Spin-polarized electrons in a Landau level at ν = 5/11 with V₁, V₃ and V₅ repulsion: bounds in the thermodynamic limit

Spin-polarized electrons are restricted to a Landau level of the infinite plane, at filling ν = 5/11. Pairs of relative angular momentum m have the energies V₁ = 1, V₃ = 0.8 and V₅ = 0.6, and the others none. The magnetic length is 1. Bound e, the least energy per particle of a translation-invariant state.

Bounds are rounded outwards (lower ones down, upper ones up). Gaps come from the printed numbers.

Uniform Hartree–Fock has e₀ = 2ν Σ V_m = 24/11. Fourier components b_G of the local filling add Σ b_G² U(G)/(2ν), where U = 4 Σ V_m L_m(G²) exp(−G²/2) = (48/5 − (128/5) G² + (84/5) G⁴ − (68/15) G⁶ + (1/2) G⁸ − (1/50) G¹⁰) exp(−G²/2). These periodic states (the crystals are triangular), averaged over translations, bound e from above. Each shows its first shells with |b_G| > 0.002, with U at the unrounded G, and r collects the other shells and the rounding.
Stripes of wave number 1.1, G ≈ 1.10, 2.20, 3.30: e₀ + (11/10)·[2·0.315²·(−2.070) + 2·0.045²·(−1.199) + 2·0.097²·(−0.702) + r] ≤ 1.707, with r ≈ −0.003.
Electron crystal, G ≈ 1.82, 3.15, 3.63: e₀ + (11/10)·[6·0.198²·(−0.647) + 6·0.044²·(−0.673) + 6·0.008²·(−0.901) + r] ≤ 2.005, with r ≈ −0.0004.
Two-electron bubbles, G ≈ 1.28, 2.22, 2.57: e₀ + (11/10)·[6·0.177²·(−1.669) + 6·0.031²·(−1.225) + 6·0.057²·(−1.203) + r] ≤ 1.774, with r ≈ −0.027.
Three-electron bubbles, G ≈ 1.05, 1.82, 2.10: e₀ + (11/10)·[6·0.173²·(−2.057) + 6·0.039²·(−0.647) + 6·0.060²·(−1.056) + r] ≤ 1.712, with r ≈ −0.0299.

The pair projector on m has the Fourier transform 4π L_m(q²) exp(−q²/2), with Laguerre's L_m. A positive-definite interaction costs at least its Hartree energy less its self-energy, which for that projector is ν − (−1)^m per particle. Pairs with even m don't occur, so their energies can be changed freely, and the others can be lowered. So use any pair energies w_m with w_m ≤ V_m for odd m and P(x) = Σ w_m L_m(x) ≥ 0 for x = q² ≥ 0. Then e ≥ −(6/11) Σ_even w_m + (16/11) Σ_odd w_m.
With w₀, …, w₄ = 1.895, 1, 0.787, 0.429, 0.215, Σ w_m L_m(x) = 4.326 − 4.721 x + 3.364 x²/2! − 1.289 x³/3! + 0.215 x⁴/4!. An exact root count shows P ≥ 0, with local minima of 0.0014 at q ≈ 1.50 and 0.026 at q ≈ 3.12. So e ≥ (−6/11)·2.897 + (16/11)·1.429 ≥ 0.498.
With w₀, …, w₆ = 2.008, 1, 1.007, 0.8, 0.659, 0.385, 0.188, Σ w_m L_m(x) = 6.047 − 11.103 x + 14.031 x²/2! − 11.046 x³/3! + 5.404 x⁴/4! − 1.513 x⁵/5! + 0.188 x⁶/6!. An exact root count shows P ≥ 0, with local minima of 0.00028 at q ≈ 1.19, 0.0053 at q ≈ 2.59 and 0.075 at q ≈ 4.00. So e ≥ (−6/11)·3.862 + (16/11)·2.185 ≥ 1.071.

The table gives the best such bound, with w_m to six places, as more m are used, so its rows are separate certificates that can beat the more coarsely rounded working above. It also describes the dual optimum (uncertified): the rings where P = 0, which carry all its structure factor, and its pairs per particle in each channel, which would be 10/11 without correlations.
m ≤ | e ≥ | gap | first rings, q | pairs, m = 1, 3, … | time
0 | 0.000 | 359% | – | – | 9 ms
2 | 0.000 | 359% | – | – | 80 ms
4 | 0.499 | 254% | 1.50, 3.12 | 0.50, 0 | 0.4 s
6 | 1.072 | 134% | 1.19, 2.59, 4.00 | 0.80, 0.34, 0 | 0.4 s
8 | 1.072 | 134% | 1.19, 2.59, 4.00 | 0.81, 0.33, 0, 3.28 | 0.2 s
12 | 1.087 | 131% | 1.18, 2.58, 3.50 | 0.82, 0.33, 0, 3.05 | 0.3 s
20 | 1.107 | 126% | 1.17, 2.55, 3.72 | 0.82, 0.36, 0, 2.82 | 0.4 s
32 | 1.113 | 125% | 1.17, 2.54, 3.76 | 0.82, 0.37, 0, 2.74 | 1 s
So 1.113 ≤ e ≤ 1.707, with the lower bound from the row m ≤ 32, whose own certificate isn't printed. Gaps are shares of e₀ − 1.707 ≈ 0.475, and include the trial state's error.

Other fillings, with m ≤ 20:
ν | e ≥ | e ≤ | best state tried
1/6 | 0.000 | 0.107 | electron crystal
1/4 | 0.052 | 0.605 | two-electron bubbles
1/3 | 0.426 | 0.994 | two-electron bubbles
2/5 | 0.789 | 1.403 | stripes of wave number 1.1
1/2 | 1.376 | 1.965 | stripes of wave number 1.1